Stability against breakup of t d p̄ π⁻ π⁻

Five point charges move in continuous three-dimensional space, with H = Σ pᵢ²/2mᵢ + Σᵢ<ⱼ qᵢqⱼ/rᵢⱼ and ħ = 1. Particles 1 to 5 are t, d, p̄, π⁻, π⁻, with charges +1, +1, −1, −1, −1 and masses 26.58, 17.75, 8.88, 1.321, 1.321 in muon masses, so that energies are in muonic hartree. Only Coulomb forces act, and nothing decays. E is the bottom of the spectrum, at zero total momentum, with identical particles symmetric in space. Labels such as 13 name groups of particles. Is there a bound state, and by how much?

All bounds are rounded outwards (lower ones down, upper ones up). Percentages come from the printed numbers and, except the first trial function's, are rounded down.

By the HVZ theorem the continuum starts at the lowest breakup into two fragments. A trial energy proves binding only against lower bounds on those. A fragment with no attraction counts as 0, and a pair with attraction −g/r and ν = 1/mᵢ + 1/mⱼ has −g²/(2ν). Triples are bounded below by a verified local energy (Barta) or by their pairs, and quadruples by a splitting into triples or by H₂'s clamped-nuclei curve. Upper bounds come from Gaussians or from their own breakups. Rounded outwards:
13 (t p̄): g = 1, ν = 1/26.58 + 1/8.88, energy [−3.3282, −3.3281]
14 (t π⁻), 15: g = 1, ν = 1/26.58 + 1/1.321, energy [−0.6293, −0.6292]
23 (d p̄): g = 1, ν = 1/17.75 + 1/8.88, energy [−2.9595, −2.9594]
24 (d π⁻), 25: g = 1, ν = 1/17.75 + 1/1.321, energy [−0.6148, −0.6147]
123 (t d p̄): [−3.4070, −3.3846], at least 1.6% below its pair 13
124 (t d π⁻), 125: [−0.6979, −0.6962], at least 10% below its pair 14
134 (t p̄ π⁻), 135: [−3.3341, −3.3281], not shown to be below its pair 13
145 (t π⁻ π⁻): [−0.6657, −0.6623], at least 5.2% below its pair 14
234 (d p̄ π⁻), 235: [−2.9647, −2.9594], not shown to be below its pair 23
245 (d π⁻ π⁻): [−0.6497, −0.6464], at least 5.1% below its pair 24
1234 (t d p̄ π⁻), 1235: [−4.4320, −4.0110]
1245 (t d π⁻ π⁻): [−1.4184, −1.3586]
1345 (t p̄ π⁻ π⁻): [−3.3332, −3.3281]
2345 (d p̄ π⁻ π⁻): [−2.9649, −2.9594]

The breakups, up to symmetry, are:
fragments | their charges | energy
1234 + 5 | 0, −1 | [−4.4320, −4.0110]
245 + 13 | −1, 0 | [−3.9779, −3.9745]
134 + 25 | −1, 0 | [−3.9489, −3.9428]
145 + 23 | −1, 0 | [−3.6252, −3.6217]
234 + 15 | −1, 0 | [−3.5940, −3.5886]
123 + 45 | +1, −2 | [−3.4070, −3.3846]
1345 + 2 | −2, +1 | [−3.3332, −3.3281]
2345 + 1 | −2, +1 | [−2.9649, −2.9594]
1245 + 3 | 0, −1 | [−1.4184, −1.3586]
124 + 35 | +1, −2 | [−0.6979, −0.6962]
345 + 12 | −3, +2 | 0
The lowest is 1234 + 5.

A first trial function is exp(−Σ aᵢⱼrᵢⱼ²), with a₁₃ = 13, a₁₄ = a₁₅ = 0.0044, a₂₃ = 0.067, a₂₄ = a₂₅ = 0.17 and the rest zero. Its kinetic energy is (3/2)Σaν ≈ (3/2)(13 × 0.1502 + 2 × 0.0044 × 0.7946 + 0.067 × 0.1690 + 2 × 0.17 × 0.8133) ≈ 3.37. Each ⟨1/r⟩ is √(8/(πΩ)), where Ω is the pair's resistance in a network of conductances aᵢⱼ: Ω₁₂ = 13.29, Ω₁₃ = 0.07688, Ω₁₄ = Ω₁₅ = 18.36, Ω₂₃ = 13.23, Ω₂₄ = Ω₂₅ = 5.742, Ω₃₄ = Ω₃₅ = 18.31, Ω₄₅ = 11.47. The potential energy is 0.4377 − 5.755 − 2 × 0.3724 − 0.4387 − 2 × 0.6659 + 2 × 0.3729 + 0.4712 ≈ −6.62. The total, about −3.25, is 27% short of −4.4320.

Sums of such Gaussians, symmetrized and with every aᵢⱼ locally optimized as a random search adds terms, under a growing cap on their widths, give in ball arithmetic the upper bounds U. Margins are relative, and rounded down.
Gaussians | U | margin below −4.4320 | below −4.0110 (no proof) | seconds
1 | −3.36 | −24.2% | −16.3% | 0.08
4 | −3.90 | −12.1% | −2.77% | 0.4
12 | −3.96 | −10.7% | −1.28% | 1.2
35 | −3.9732 | −10.4% | −0.943% | 2.6
100 | −4.0433 | −8.78% | 0.805% | 6.5
300 | −4.0469 | −8.69% | 0.895% | 31

The best U is 0.036 below the fragments' own upper bound, but two upper bounds prove nothing. Binding stays unproved until 1234 + 5 can be shown to lie above −4.0469. A separate splitting of H into triples gives E ≥ −5.301, so the binding energy is at most 1.29.

In the last trial state (⟨1/r⟩ is rounded so as to raise the energy, and ⟨r⟩ is uncertified):
pairs | qᵢqⱼ | ⟨1/r⟩ | ⟨r⟩ | ⟨r⟩ of the pair alone
12 | +1 | 1.9430 | 0.689 | –
13 | −1 | 5.6862 | 0.288 | 0.225
14, 15 | −1 | 0.76445 | 2.22 | 1.19
23 | −1 | 3.0192 | 0.611 | 0.253
24, 25 | −1 | 0.83447 | 2.16 | 1.22
34, 35 | +1 | 0.73740 | 2.24 | –
45 | +1 | 0.39168 | 3.47 | –